Relaxation rate of a kinetically constrained three-state chain

In equilibrium the sites of an infinite chain independently hold 0, 1 or 2, with probabilities 1/2, 1/4 and 1/4. Site i is redrawn at rate 1 in the surroundings 0·1, 1·0, 1·1, 2·1 and at rate 2 in the surroundings 2·2 (the dot is site i), and is frozen otherwise. Bound the generator's gap Δ.

All bounds are rounded outwards (lower ones down, upper ones up).

Minus the generator is H = Σhᵢ, where hᵢ = g(1 − average over site i), and the rate g depends on the context, which is written with a dot for that site. A site with 1 on its right is always mobile, so that string can spread to free any site, and only constants are invariant.

On 2 free sites (in parentheses) between fixed ones, the slowest blocks of H are
0(00,01,02,10,11,12,20,21,22)1: [[2,−1,−1,0,0,0,0,0,0], [−2,5,−1,0,−1,0,0,−1,0], [−2,−1,3,0,0,0,0,0,0], [0,0,0,2,−1,−1,0,0,0], [0,−2,0,−2,6,−1,0,−1,0], [0,0,0,−2,−1,3,0,0,0], [0,0,0,0,0,0,2,−1,−1], [0,−2,0,0,−1,0,−2,6,−1], [0,0,0,0,0,0,−2,−1,3]]/4, characteristic polynomial x(x − 1)⁴(4x² − 8x + 1)², eigenvalues 0, (2 − √3)/2 (×2), 1 (×4), (2 + √3)/2 (×2)
1(00,01,10,11,12,20,21)0: [[2,0,−1,0,0,−1,0], [0,2,0,−1,0,0,−1], [−2,0,5,−1,−1,−1,0], [0,−2,−2,6,−1,0,−1], [0,0,−2,−1,3,0,0], [−2,0,−1,0,0,3,0], [0,−2,0,−1,0,0,3]]/4, characteristic polynomial x(x − 1)²(16x² − 32x + 13)(4x² − 8x + 1), eigenvalues 0, (2 − √3)/2, (4 − √3)/4, 1 (×2), (4 + √3)/4, …

Upper bounds. A test function Σₓe^(ikx)uₓ gives Δ ≤ f/S, its Dirichlet form over its variance, per site. Below, [w] is 1 where the string w occurs and 0 elsewhere. For u = [000] at k = 0, f sums probability × rate × |change|² over one direction of each move that contributes: 00(1→0)1 1/64 × 1/2 × 1; 00(2→0)1 1/64 × 1/2 × 1; 1(1→0)00 1/64 × 1/2 × 1; 1(2→0)00 1/64 × 1/2 × 1. S is the Fourier sum of the covariances at all distances. The best few distinct bounds from each length of string, with k the best multiple of π/2 or π/3 for each u:
u | mean | covariance at distance 0, 1, … | k | S | f | Δ ≤
[0] | 1/2 | 1/4 | 0 | 1/4 | 1/8 | 1/2
[00] | 1/4 | 3/16, 1/16 | 0 | 5/16 | 1/16 | 1/5
[22] | 1/16 | 15/256, 3/256 | π | 9/256 | 3/256 | 1/3
[000] | 1/8 | 7/64, 3/64, 1/64 | 0 | 15/64 | 1/32 | 2/15
[002] | 1/16 | 15/256, −1/256, −1/256 | π/2 | 17/256 | 5/256 | 5/17
Optimizing u on 1, 2, 3, 4, 5 sites (2, 6, 18, 54, 162 parameters, 0.1 s) gives Δ ≤ 1/2, 0.129, 0.0583, 0.0392, 0.0305 at k = 0.

Lower bounds. Let εₘ be the least nonzero level of m consecutive terms with the worst fixed boundary. Terms more than 1 apart commute, so their products are ≥ 0, and ‖h‖ ≤ 2. Squaring the block and adding its translates, as Knabe did, then gives Δ ≥ (mεₘ − 2)/(m − 1), which no length below makes positive. More flexibly, a semidefinite program makes Σᵢⱼhᵢhⱼ/(m − |i − j|) − γΣhᵢ/m + Y⊗1 − 1⊗Y ≥ 0 on the block, where Y acts on the excited states of m − 1 terms, within each class of strings that they connect. Over all translates Y cancels and only distant products are missing, so H² ≥ γH and Δ ≥ γ.
m | largest matrix | εₘ ≥ | that boundary | unknowns in Y | γ | seconds
2 | 9 | 0.1339 | 0…1 | 15 | fails (≈ −1.1) | 0.03
3 | 27 | 0.0157 | 1…2 | 212 | fails (≈ −0.19) | 0.09
4 | 81 | 0.0140 | 1…2 | 2587 | fails (≈ −0.030) | 4
5 | 243 | 0.0153 | 1…0 | – | not run | 0.2

So Δ ≤ 0.0305, and none of these lower bounds is positive.